Lower bounds from smaller clusters, for charges (−1, −1, −1, +5, −2) of masses (5, 2, 1.5, 1, 1) in a plane

Five point charges move in a continuous plane, with H = Σ pᵢ²/2mᵢ + Σᵢ<ⱼ qᵢqⱼ/rᵢⱼ and ħ = 1. Particles 1 to 5 have charges −1, −1, −1, +5, −2 and masses 5, 2, 1.5, 1, 1. E is the bottom of the spectrum, at zero total momentum. Labels such as 14 name groups of particles. Bound E by splitting H.

Bounds are rounded outwards (lower ones down, upper ones up), with each ν in the sums over pairs rounded down. Gaps, and percentages of them, come from the printed numbers.

If H is split into pieces, E is at least the sum of their ground energies. An attraction −g/r with kinetic energy νk²/2, where the momentum k is conjugate to the separation, has the ground energy −2g²/ν. An isolated pair has ν = 1/mᵢ + 1/mⱼ:
attracting pairs | g | ν | energy alone
14 | 5 | 1.2 | −125/3
24 | 5 | 1.5 | −100/3
34 | 5 | 5/3 | −30
45 | 10 | 2 | −100

Drop the repulsions (12, 13, 15, 23, 25, 35) and divide each particle's kinetic energy equally among its attractions. Rounded down, the pairs get ν₁₄ = 0.45; ν₂₄ = 0.75; ν₃₄ = 11/12; ν₄₅ = 1.25, so E ≥ −2[25/0.45 + 25/0.75 + 25/(11/12) + 100/1.25] ≥ −392.33. Better, particle 4 gives 0.47 to 14, 0.17 to 24, 0.01 to 34 and 0.35 to 45. Then ν₁₄ = ν₂₄ = 0.67; ν₃₄ = 0.6766; ν₄₅ = 1.35, and E ≥ −2[2 × 25/0.67 + 25/0.6766 + 100/1.35] ≥ −371.31.

At zero total momentum p₁ can be eliminated, and any combination Σcₙpₙ with cⱼ − cᵢ = 1 (and c₁ = 0) is conjugate to the separation of i and j. A semidefinite program picks
k₁₄ = 0.503p₂ + 0.499p₃ + p₄ + 0.639p₅, ν₁₄ = 0.838
k₂₄ = −0.682p₂ + 0.006p₃ + 0.318p₄ + 0.09p₅, ν₂₄ = 1.046
k₃₄ = 0.007p₂ − 0.746p₃ + 0.254p₄ + 0.073p₅, ν₃₄ = 1.177
k₄₅ = −0.005p₂ − 0.004p₃ − 0.315p₄ + 0.685p₅, ν₄₅ = 1.794
To three decimals, Σνk² is 0.699p₂² + 0.864p₃² + 1.198p₄² + 1.199p₅² + 0.4p₂·p₃ + 0.399p₂·p₄ + 0.399p₂·p₅ + 0.399p₃·p₄ + 0.398p₃·p₅ + 0.4p₄·p₅, and twice the kinetic energy is 0.7p₂² + 0.867p₃² + 1.2p₄² + 1.2p₅² + 0.4p₂·p₃ + 0.4p₂·p₄ + 0.4p₂·p₅ + 0.4p₃·p₄ + 0.4p₃·p₅ + 0.4p₄·p₅. Unrounded, the latter minus the former is positive semidefinite. So E ≥ −2[25/0.838 + 25/1.046 + 25/1.177 + 100/1.794] ≥ −261.44.

A triple can also keep part of a repulsion. Each takes a positive part of the kinetic form, which fixes its three ν (rounded here, with their shares of the isolated values; the rest of each is spent in triples that lack that pair). Its energy is at least inf (hφ)/φ for its Hamiltonian h and any φ > 0 (Barta). Here log φ is a polynomial of 255 terms in compactified distances, and Bernstein expansions verify the infimum. With optimized shares:
124: potential −1.25/r₁₄ − 1.75/r₂₄ + 1/r₁₂, with ν₁₄ = 0.2750 (23%), ν₂₄ = 0.4893 (33%), ν₁₂ = 0.1436 (21%). Its pair 24 alone would have −12.52, and the triple is above −17.502.
134: potential −1.1/r₁₄ − 1.5/r₃₄ + 1/r₁₃, with ν₁₄ = 0.2390 (20%), ν₃₄ = 0.4529 (27%), ν₁₃ = 0.1518 (18%). Its pair 14 alone would have −10.13, and the triple is above −13.722.
145: potential −2.65/r₁₄ − 4.2/r₄₅ + 2/r₁₅, with ν₁₄ = 0.5341 (45%), ν₄₅ = 0.8306 (42%), ν₁₅ = 0.3384 (28%). Its pair 45 alone would have −42.48, and the triple is above −51.789.
234: potential −1/r₂₄ − 1.15/r₃₄ + 1/r₂₃, with ν₂₄ = 0.2597 (17%), ν₃₄ = 0.3387 (20%), ν₂₃ = 0.1456 (12%). Its pair 34 alone would have −7.809, and the triple is above −9.425.
245: potential −2.25/r₂₄ − 3.2/r₄₅ + 2/r₂₅, with ν₂₄ = 0.5051 (34%), ν₄₅ = 0.6256 (31%), ν₂₅ = 0.3361 (22%). Its pair 45 alone would have −32.74, and the triple is above −36.142.
345: potential −2.35/r₃₄ − 2.6/r₄₅ + 2/r₃₅, with ν₃₄ = 0.5875 (35%), ν₄₅ = 0.5071 (25%), ν₃₅ = 0.3752 (23%). Its pair 45 alone would have −26.66, and the triple is above −29.723.
So E ≥ −17.502 − 13.722 − 51.789 − 9.425 − 36.142 − 29.723 ≥ −158.31.

From above, 300 correlated Gaussians give E ≤ −148.13, in ball arithmetic. Relative to that energy:
pieces | E ≥ | gap | seconds
pairs, equal shares | −392.33 | 165% | –
pairs, tuned shares | −371.31 | 151% | –
pairs, mixed momenta | −261.44 | 76% | 0.03
triples | −158.31 | 6.9% | 410
Thus −158.31 ≤ E ≤ −148.13, from the row for triples. Triples close 91% of the gap that pairs leave.

The rest is uncertified. The triples' own trial energies add up to −156.67, so up to about 16% of their gap comes from bounding them, and the rest from the splitting. With the repulsions dropped, the best triples would give about −255. In the Gaussian state the repulsion is 8.63 (12), 7.08 (13), 21.8 (15), 5.74 (23), 16.5 (25) and 13.7 (35), or 65% of the pairs' gap of 113.31. Each triple's mean in that state exceeds its bound. The last column is the loss, relative to |E|, of the best splitting without that triple and its copies.
triple | mean | excess, over all copies | loss without it
124 | −16.045 | 1.457 | 6.4%
134 | −12.389 | 1.333 | 5.3%
145 | −49.491 | 2.298 | 17%
234 | −8.211 | 1.214 | 3.9%
245 | −34.058 | 2.084 | 12%
345 | −27.939 | 1.784 | 11%

The relaxations' optimal ⟨1/r⟩, beside the Gaussian state's:
pairs | coupling | pairs' optimum | triples' optimum | Gaussians
12 | +1 | dropped | 7.9 | 8.63
13 | +1 | dropped | 6.6 | 7.08
14 | −5 | 23.9 | 17 | 16.4
15 | +2 | dropped | 10 | 10.9
23 | +1 | dropped | 5.1 | 5.74
24 | −5 | 19.1 | 12 | 11.2
25 | +2 | dropped | 7.3 | 8.25
34 | −5 | 17.0 | 10 | 8.84
35 | +2 | dropped | 6.3 | 6.84
45 | −10 | 22.3 | 18 | 18.8